Freezing one spin at a time: a lower bound for an acyclic C₁₃H₁₅ cation in the Hubbard model

The neutral parent is C₁₃H₁₅, with the SMILES [CH2]C([CH2])=CC=C(C=C)C([CH2])=CC=C. Its 13 carbons, numbered in that order, have one π orbital each, and the 12 bonds are 1–2–3, 4–5–6–7–8, 9–10, 11–12–13, 2–4, 6–9 and 9–11. The Hamiltonian is H = −t Σ hᵢⱼ + U Σ nᵢ↑nᵢ↓, where hᵢⱼ = Σσ (c†ᵢσ cⱼσ + h.c.) hops along a bond. Here t = 1 and U = 6, so energies are in units of t.

We bound E₀, the lowest energy of this finite lattice model with 12 π electrons, from below using only 13×13 matrices.

Bounds are rounded outwards (lower ones down, upper ones up), unless marked “about”. Gaps and percentages come from the printed numbers.

The Hückel levels are ±2.180, ±1.822, ±1.488, ±1, ±0.846 and 0 (three times), so 12 free electrons leave an open shell, with two in the three orbitals at 0. Minimizing the one-body part and the interaction separately gives about −14.67. From above, the best determinant found, with Sᶻ = 1, gives −4.832 and a matrix-product state of bond dimension 200 gives E₀ ≤ −6.458, a correlation energy of 1.626.

Every multiplet has a state with six electrons of each spin. Write H = H↑ + H↓, where H↑ has the up spins' one-body terms and half of the interaction. The down electrons don't move in H↑ (a Falicov–Kimball model), so its minimum is found by freezing them on six atoms, raising those by 3, and filling the lowest six levels. H↓ has the same minimum. There are 1,716 patterns, in 1,254 symmetry classes, and all were bounded in interval arithmetic in 0.1 s. These are the lowest eight and the highest two. A bond is cut if just one of its ends holds a frozen electron.

frozen on | equivalent patterns | bonds cut | moving electrons there | energy ≥
{1, 3, 4, 6, 8, 10} | 1 | 9 | 0.52 | −3.9367
{1, 3, 4, 10, 11, 13} | 1 | 8 | 0.48 | −3.9129
{4, 6, 8, 10, 11, 13} | 1 | 10 | 0.56 | −3.9118
{1, 3, 4, 8, 10, 12} | 1 | 8 | 0.50 | −3.8907
{1, 3, 4, 6, 8, 12} | 1 | 10 | 0.56 | −3.8884
{1, 3, 4, 8, 11, 13} | 1 | 8 | 0.48 | −3.8844
{1, 3, 4, 6, 8, 13} | 1 | 9 | 0.52 | −3.8844
{5, 6, 8, 10, 11, 13} | 1 | 8 | 0.51 | −3.8841
{4, 5, 6, 9, 10, 11} | 1 | 3 | 0.55 | −2.4169
{1, 2, 3, 4, 5, 6} | 1 | 2 | 0.26 | −2.3506

With {1, 3, 4, 6, 8, 10} frozen, the filled levels are −1.714, −1.045, −0.834, −0.549, −0.232 and 0.437, and the next is 1.527. Before rounding, the filled levels add up to the table's first energy, so E₀ ≥ 2×(−3.9367) = −7.8734. That closes 83% of the distance from −14.67 to the upper bound and leaves 87% of the correlation energy.

Nothing yet makes the frozen and the moving electrons share one density, as the two spins do at Sᶻ = 0 in any multiplet. Adding Σ wᵢ(nᵢ↑ − nᵢ↓) to H↑ and subtracting it from H↓ leaves H unchanged, and keeps the halves mirror images. A moving electron now pays wᵢ and a frozen one −wᵢ. The table gives mean densities per spin and atom for the pattern above, each rounded on its own, and tuned values of w, with w₁ = 0.

equivalent atoms | frozen | moving | trial state | w
1, 3 | 1 | 0.06 | 0.49 | 0
2 | 0 | 0.83 | 0.47 | 0.2
4 | 1 | 0.11 | 0.44 | 0.08
5 | 0 | 0.88 | 0.43 | 0.09
6 | 1 | 0.15 | 0.39 | 0.15
7 | 0 | 0.88 | 0.46 | 0.11
8 | 1 | 0.07 | 0.47 | 0.02
9 | 0 | 0.82 | 0.44 | 0.17
10 | 1 | 0.07 | 0.47 | 0.01
11 | 0 | 0.67 | 0.47 | 0.08
12 | 0 | 0.58 | 0.49 | 0.13
13 | 0 | 0.82 | 0.49 | 0.02

lowest patterns now | bonds cut | filled levels' sum ≥ | Σw over the pattern | energy ≥
{1, 2, 5, 9, 10, 12} | 8 | −3.1160 | 0.6 | −3.7160
{1, 3, 4, 6, 8, 12} | 10 | −3.3333 | 0.38 | −3.7133
{2, 7, 9, 10, 12, 13} | 8 | −3.0717 | 0.64 | −3.7117
{5, 6, 8, 10, 11, 12} | 7 | −3.2313 | 0.48 | −3.7113
{1, 2, 5, 9, 12, 13} | 8 | −3.1000 | 0.61 | −3.7100
{1, 2, 7, 9, 10, 12} | 8 | −3.0886 | 0.62 | −3.7086

So E₀ ≥ 2×(−3.7160) = −7.4320, and the gap shrinks by 31%, to 60% of the correlation energy. For other U and electron numbers N the same steps give:

U | N | a lowest pattern at w = 0 | bonds cut | E₀ ≥ | with tuned w | E₀ ≤ (determinant)
−4 | 12 | {2, 5, 7, 10, 11, 13} | 11 | −31.751 | −31.573 | −29.282
0.5 | 12 | {4, 6, 8, 10, 11, 13} | 10 | −13.694 | −13.589 | −13.386
2 | 12 | {4, 6, 8, 10, 11, 13} | 10 | −11.325 | −11.005 | −9.743
4 | 12 | {4, 6, 8, 10, 11, 13} | 10 | −9.198 | −8.775 | −6.426
8 | 12 | {1, 3, 4, 10, 11, 13} | 8 | −7.028 | −6.576 | −3.991
16 | 12 | {1, 3, 4, 10, 11, 13} | 8 | −5.524 | −5.073 | −2.809
6 | 10 | {1, 3, 8, 10, 13} | 5 | −10.758 | −9.393 | −6.523
6 | 14 | {2, 5, 7, 9, 11, 12, 13} | 9 | −1.874 | −1.432 | 1.168